Ground-state bootstrap of three planar rotors with gear-like coupling

The angles φⱼ have period 2π, and nⱼ = −i ∂/∂φⱼ has no cut-off. H = n₁² + n₂² + n₃² + V, with
  V = cos 2φ₁ − 3 cos(φ₁ + φ₂) − 3 cos(φ₂ + φ₃) − cos 2φ₃.
Bound the ground energy E₀ on both sides.

Bounds are rounded outwards (lower ones down, upper ones up). Gaps and growth factors come from the printed numbers.

The ground state is invariant under (φ₁, φ₂, φ₃) → (−φ₁, −φ₂, −φ₃) and (φ₁, φ₂, φ₃) → (φ₁ + π, φ₂ + π, φ₃ + π). For an angle θ, write i[H, θ] = 2κm with [θ, m] = i, and V′ = i[m, V]. The stationarity of m sin tθ is the recursion 2κt⟨m cos tθ m⟩ = ⟨V′ sin tθ⟩ − ½κt³⟨cos tθ⟩. For instance, at t = 1:
  θ = 2φ₁: κ = 4, m = 0.5n₁, V′ = −sin 2φ₁ + 1.5 sin(φ₁ + φ₂)
    ⟨m cos θ m⟩ = (−2 − 8⟨cos 2φ₁⟩ + 3⟨cos(φ₁ − φ₂)⟩ + 2⟨cos 4φ₁⟩ − 3⟨cos(3φ₁ + φ₂)⟩)/32
  θ = φ₁ + φ₂: κ = 2, m = 0.5n₁ + 0.5n₂, V′ = −sin 2φ₁ + 3 sin(φ₁ + φ₂) + 1.5 sin(φ₂ + φ₃)
    ⟨m cos θ m⟩ = (6 − 4⟨cos(φ₁ + φ₂)⟩ + 3⟨cos(φ₁ − φ₃)⟩ − 2⟨cos(φ₁ − φ₂)⟩ + 2⟨cos(3φ₁ + φ₂)⟩ − 6⟨cos(2φ₁ + 2φ₂)⟩ − 3⟨cos(φ₁ + 2φ₂ + φ₃)⟩)/16
  θ = φ₂ + φ₃: κ = 2, m = 0.5n₂ + 0.5n₃, V′ = 1.5 sin(φ₁ + φ₂) + 3 sin(φ₂ + φ₃) + sin 2φ₃
    ⟨m cos θ m⟩ = (6 + 3⟨cos(φ₁ − φ₃)⟩ − 4⟨cos(φ₂ + φ₃)⟩ + 2⟨cos(φ₂ − φ₃)⟩ − 3⟨cos(φ₁ + 2φ₂ + φ₃)⟩ − 6⟨cos(2φ₂ + 2φ₃)⟩ − 2⟨cos(φ₂ + 3φ₃)⟩)/16

For a real periodic F, H is the local energy ε = (H exp F)/exp F plus a positive form in the operators ∂ⱼ − ∂ⱼF. Take
  F = −0.2 cos 2φ₁ + 0.6 cos(φ₁ + φ₂) + 0.6 cos(φ₂ + φ₃) + 0.2 cos 2φ₃
  ∂₁F = 0.4 sin 2φ₁ − 0.6 sin(φ₁ + φ₂)
  ∂₂F = −0.6 sin(φ₁ + φ₂) − 0.6 sin(φ₂ + φ₃)
  ∂₃F = −0.6 sin(φ₂ + φ₃) − 0.4 sin 2φ₃
  ε = −0.88 + 0.2 cos 2φ₁ − 1.8 cos(φ₁ + φ₂) − 0.36 cos(φ₁ − φ₃) + 0.24 cos(φ₁ − φ₂) − 1.8 cos(φ₂ + φ₃) − 0.24 cos(φ₂ − φ₃) − 0.2 cos 2φ₃ + 0.08 cos 4φ₁ − 0.24 cos(3φ₁ + φ₂) + 0.36 cos(2φ₁ + 2φ₂) + 0.36 cos(φ₁ + 2φ₂ + φ₃) + 0.36 cos(2φ₂ + 2φ₃) + 0.24 cos(φ₂ + 3φ₃) + 0.08 cos 4φ₃
A sum of squares proves ε ≥ −3.99, so E₀ ≥ −3.99. With more harmonics,
  F = −0.17 cos 2φ₁ + 0.81 cos(φ₁ + φ₂) + 0.07 cos(φ₁ − φ₃) + 0.81 cos(φ₂ + φ₃) + 0.17 cos 2φ₃ − 0.03 cos(2φ₁ + 2φ₂) − 0.05 cos(φ₁ + 2φ₂ + φ₃) − 0.03 cos(2φ₂ + 2φ₃)
  ε = −1.4474 + 0.32 cos 2φ₁ − 1.218 cos(φ₁ + φ₂) − 0.5341 cos(φ₁ − φ₃) + 0.2754 cos(φ₁ − φ₂) − 1.218 cos(φ₂ + φ₃) − 0.2754 cos(φ₂ − φ₃) − 0.32 cos 2φ₃ + 0.0578 cos 4φ₁ − 0.2754 cos(3φ₁ + φ₂) − 0.0238 cos(3φ₁ − φ₃) + 0.4161 cos(2φ₁ + 2φ₂) + 0.1053 cos(2φ₁ + φ₂ − φ₃) + 0.0013 cos(2φ₁ − 2φ₃) + 0.3645 cos(φ₁ + 2φ₂ + φ₃) + 0.017 cos(φ₁ + 2φ₂ − φ₃) + 0.0238 cos(φ₁ − 3φ₃) + 0.1053 cos(φ₁ − φ₂ − 2φ₃) − 0.017 cos(φ₁ − 2φ₂ − φ₃) + 0.4161 cos(2φ₂ + 2φ₃) + 0.2754 cos(φ₂ + 3φ₃) + 0.0578 cos 4φ₃ + 0.0204 cos(4φ₁ + 2φ₂) − 0.0972 cos(3φ₁ + 3φ₂) + 0.017 cos(3φ₁ + 2φ₂ + φ₃) − 0.0042 cos(3φ₁ + 2φ₂ − φ₃) − 0.1701 cos(2φ₁ + 3φ₂ + φ₃) − 0.1701 cos(φ₁ + 3φ₂ + 2φ₃) − 0.017 cos(φ₁ + 2φ₂ + 3φ₃) − 0.0042 cos(φ₁ − 2φ₂ − 3φ₃) − 0.0972 cos(3φ₂ + 3φ₃) − 0.0204 cos(2φ₂ + 4φ₃) + 0.0036 cos(4φ₁ + 4φ₂) + 0.009 cos(3φ₁ + 4φ₂ + φ₃) + 0.0111 cos(2φ₁ + 4φ₂ + 2φ₃) + 0.009 cos(φ₁ + 4φ₂ + 3φ₃) + 0.0036 cos(4φ₂ + 4φ₃)
Now ε ≥ −3.65, so E₀ ≥ −3.65.

At level L, an operator O combines products of up to L of V's exponentials, and of up to L − 1 with one nⱼ. Every state has ⟨O†O⟩ ≥ 0, and the ground state is stationary and has ⟨O†[H, O]⟩ ≥ 0 too. The least and greatest ⟨H⟩ that they allow bound E₀, by exactly checked semidefinite duals. The gap is from the lower bound to the best trial energy, relative to the energy gained from V, −E₀ ≈ 3.13.

L | operators | lower, from ⟨O†O⟩ alone | lower | upper | gap | seconds
1 | 12 | −4.12 | −3.88 | none | 0.24 | 0.06
2 | 68 | −3.179 | −3.150 | 0.21 | 0.0073 | 9

Trial states give E₀ ≤ −2.52 (a product state) and E₀ ≤ −3.127 (all |nⱼ| ≤ 9). With constraints left out at level 2:

restriction | lower | distance from the best trial energy grows by
only multiples of one term's angle | −3.215 | ×3.8
⟨O†[H, O]⟩ ≥ 0 only at level 1, stationarity kept | −3.175 | ×2.1
no new operator uses 2φ₁ | −3.191 | ×2.8

The constraints bound other means too. The last two columns are uncertified.

mean of | certified at level 2, with ⟨H⟩ ≤ the trial energy | an optimum of ⟨O†O⟩ ≥ 0 at level 1 | product state
cos(φ₁ + φ₂) | [0.677, 0.717] | 0.74 | 0.64
cos(φ₂ + φ₃) | [0.677, 0.717] | 0.74 | 0.64
cos 2φ₁ | [−0.29, −0.15] | −0.51 | −0.30
cos 2φ₃ | [0.15, 0.29] | 0.51 | 0.30

Second-order perturbation theory gives −4.75, which is provably too low. The harmonic approximation min V + ½Σω, with min V ≈ −6.970 and ω ≈ 1.88, 3.40, 4.35, gives −2.155, which is provably too high.